Four-photon Rabi model: can a converged truncation be trusted?

A doublet (σz = ±1, σ₊ = σ₋† = |↑⟩⟨↓|) couples to an untruncated oscillator a. In units of a's quantum,
H = a†a + 0.5σz + 0.01(a⁴ + a†⁴)(σ₊ + σ₋).
Among the states that H connects to |2,↓⟩ (two quanta), the lowest level seems to settle when a few are kept. Is that plateau the sector's ground energy?

Bounds are rounded outwards (lower ones down, upper ones up).

a⁴σ₊ annihilates |2,↓⟩, and a†⁴σ₊ and a†⁴σ₋ alternately generate |2,↓⟩, |6,↑⟩, |10,↓⟩, |14,↑⟩, |18,↓⟩, …. In this chain d(n) = ⟨n|H|n⟩ and β(n) = ⟨n−1|H|n⟩², counting sites from 0.
|8j+2,↓⟩: d(2j) = (8j+2) − 0.5 = 8j + 1.5, β(2j) = 0.0001(8j+2)(8j+1)(8j)(8j−1).
|8j+6,↑⟩: d(2j+1) = (8j+6) + 0.5 = 8j + 6.5, β(2j+1) = 0.0001(8j+6)(8j+5)(8j+4)(8j+3).
Thus d = 1.5, 6.5, 9.5, 14.5, 17.5, 22.5, 25.5, 30.5, … and β = 0, 0.036, 0.504, 2.4024, 7.344, 17.556, 35.88, 65.772, ….

Cut after sites 1, 2, 3, 4, 6 and 8, the chain gives the upper bounds 1.49281034, 1.49271895, 1.49271676, 1.49271668, 1.49271668 and 1.49271668.

Further along, a flat wave of alternating sign has about this energy:
n | (d(n) + d(n+1))/2 | β(n+1) | β(n+2) | mean d minus both √β
2 | 12 | 2.4024 | 7.344 | 7.74
4 | 20 | 17.556 | 35.88 | 9.82
10 | 44 | 391.644 | 552.72 | 0.700
20 | 84 | 5096.532 | 6132.456 | −65.7
40 | 164 | 73218.948 | 80604.888 | −390
100 | 404 | 2677117.716 | 2784593.064 | −2901

Far out, d grows as 8j and √β as 0.64j². Put the amplitudes 1, −1, … on the 2 sites from n = 2j, which have one link between them. The energy is (Σd − 2Σ√β)/2:
j | Σd | Σ√β ≥ | energy ≤
2 | 40 | 4.18 | 15.9
10 | 168 | 71.38 | 12.7
20 | 328 | 270.58 | −106.5
40 | 648 | 1052.98 | −728.9
200 | 3208 | 25744.18 | −24140.1
Its leading term is (0 − 2·0.64/2)j² ≈ −0.640j², which tends to −∞. So H has no lower bound in this sector, and 1.49271668 is not a ground-state energy.

Longer cuts give 1.49271668 after site 12, −24.92 after site 20 and −276 after site 40.